The best shape of cluster for the attractive Hubbard model on the stub chain at n = 8/9

Spin-½ electrons move on an infinite one-dimensional lattice with sites A, B and C in each cell. Each cell's bonds, with the far end's cell offset in brackets, are of two types:
  α (backbone): A–B, B–A(1), with t = 1
  β (stubs): A–C, with t = 2
Coordination numbers are 3 for A, 2 for B, and 1 for C.

  H = −Σ_bonds t T_ij + Σ_sites U d_i,

with T_ij = Σ_σ (c†_iσ c_jσ + h.c.), n_i = n_i↑ + n_i↓ and d_i = n_i↑ n_i↓. Here U = −3. There are n = 8/9 electrons per site, or 8/3 per cell, and e is the ground-state energy per site.

Which of these clusters of five sites gives the highest lower bound on e? Sites are named by position, so B1 is site B of cell 1.
  (a) A0 B0 C0 A1 B1
  (b) A0 B0 A1 B1 C1
  (c) A0 B0 C0 A1 C1

Bounds are rounded outwards (lower ones down, upper ones up). Gaps come from the printed numbers.

Averaging a ground state over the lattice's symmetries keeps its energy and gives equivalent terms equal means. So if a cluster operator h has the same total coefficient, for each type of term, as one cell of H − μ Σ n_i, then 3e − (8/3)μ = ⟨h⟩, which is at least the lowest level λ of h over all sectors of particle number and Sᶻ. Each bound has its own best μ, and a cluster's means refer to a mixture of the lowest states of h with the right density. A cell has two α bonds and one β bond, so with the sites numbered as listed, equal weights are:
cluster | bonds | shape | weight of a bond (α, β) | of a site (A, B, C)
(a) | α 12 24 45, β 13 | path | 2/3, 1 | 1/2, 1/2, 1
(b) | α 12 23 34, β 35 | tree | 2/3, 1 | 1/2, 1/2, 1
(c) | α 12 24, β 13 45 | path | 1, 1/2 | 1/2, 1, 1/2

Upper bounds come from trial states. Uncorrelated sites, filled at random so as to minimize just the on-site terms, have energy −4/3. A BCS state (on-site pair amplitudes up to 0.39) gives e ≤ −2.3804. Matrix-product states of bond dimension 16, 40 and 100 give e ≤ −2.4485, −2.4496 and −2.4497. A gap is the distance from a lower bound to −2.4497, relative to the energy −4/3 + 2.4497 ≈ 1.1164 gained over the uncorrelated sites.

Each bound is at its best μ. N lists the particle numbers in one optimal mixture, with uncertified probabilities.
cluster | equal weights | optimized weights | gap | N | seconds
(a) | −2.7786 | −2.6149 | 15% | 4 (0.75), 5 (0.01), 6 (0.24) | 0.2
(b) | −2.7047 | −2.4747 | 2.2% | 3 (0.26), 4 (0.37), 5 (0.04), 6 (0.33) | 0.2
(c) | −2.5752 | −2.5752 | 11% | 4 (0.72), 6 (0.28) | 0.1

Cluster (b) is best after optimization, while with equal weights (c) is best. Reweighting helps (b) most, by 0.2300.

The weights of (a), at μ = −1.54, round to
  h = −1.63 T_12 − 0.33 T_24 − 0.04 T_45 − 2 T_13 − 3.14 d_1 + 0.14 d_4 − 3.01 d_2 + 0.01 d_5 − 3 d_3 + 1.56 n_1 − 0.02 n_4 + 1.55 n_2 − 0.01 n_5 + 1.54 n_3.
With 0, 1, 2, … electrons the lowest levels are about 0.00, −1.05, −3.56, −3.66, −3.739, −3.738, −3.733, −3.56, −3.37, −0.84, 0.24. The proved minimum gives e ≥ [−3.7394 − 1.54 × 8/3]/3 ≥ −2.6154. A separate certificate, not shown, has less rounded coefficients, and its own minimum over all particle numbers gives −2.6149.

For (b), at μ = −1.5, h is the sum over rows of the coefficient times the average of the operators.
operators | equal share | mean at equal shares (uncertified) | optimized coefficient, rounded
T_ij on α bonds, total −2:
  T_12 | 1/3 | 1.71 | −0.16
  T_23 | 1/3 | 0.43 | −1.08
  T_34 | 1/3 | 0.49 | −0.76
d_i on A, total −3:
  d_1 | 1/2 | 0.37 | 0.1
  d_3 | 1/2 | 0.32 | −3.1
d_i on B, total −3:
  d_2 | 1/2 | 0.36 | −2.9
  d_4 | 1/2 | 0.19 | −0.1
n_i on A, total 1.5:
  n_1 | 1/2 | 1.01 | −0.05
  n_3 | 1/2 | 1.02 | 1.55
n_i on B, total 1.5:
  n_2 | 1/2 | 0.99 | 1.45
  n_4 | 1/2 | 0.43 | 0.05
The terms that leave no choice add −2 T_35 − 3 d_5 + 1.5 n_5.
The levels are about 0.00, −1.03, −3.35, −3.424, −3.424, −3.424, −3.424, −3.424, −3.35, −1.03, 0.00. The proved minimum gives e ≥ [−3.4243 − 1.5 × 8/3]/3 ≥ −2.4748. A separate certificate with less rounded coefficients gives −2.4747. Equal weights let ⟨T_12⟩ exceed ⟨T_23⟩ by 1.28, and the optimum brings both to about 0.68.

The gap 0.0250 of (b) splits among the terms of H by the difference of their uncertified means:
term | coefficient per site | mean in the bound | in the best trial state | part of the gap
T_ij on α bonds | −2/3 | 0.68159 | 0.60687 | 0.0498
T_ij on β bonds | −2/3 | 1.63380 | 1.67743 | −0.0291
d_i on A | −1 | 0.33214 | 0.33826 | −0.0061
d_i on B | −1 | 0.30547 | 0.29489 | 0.0106
d_i on C | −1 | 0.29347 | 0.29371 | −0.0002

Two shapes can share H, each adding its own λ. Pairing (b) with (a) or (c) gains nothing at this precision.

Result: −2.4747 ≤ e ≤ −2.4497, a gap of 2.2%. The lower bound comes from the separate certificate for cluster (b). The best mean-field energy found, −2.3804, is too high by 0.0693 to 0.0943.

With U set to zero, the optimized bounds become (a) −1.8714, (b) −1.6330 and (c) −1.8214, so the lead is unchanged.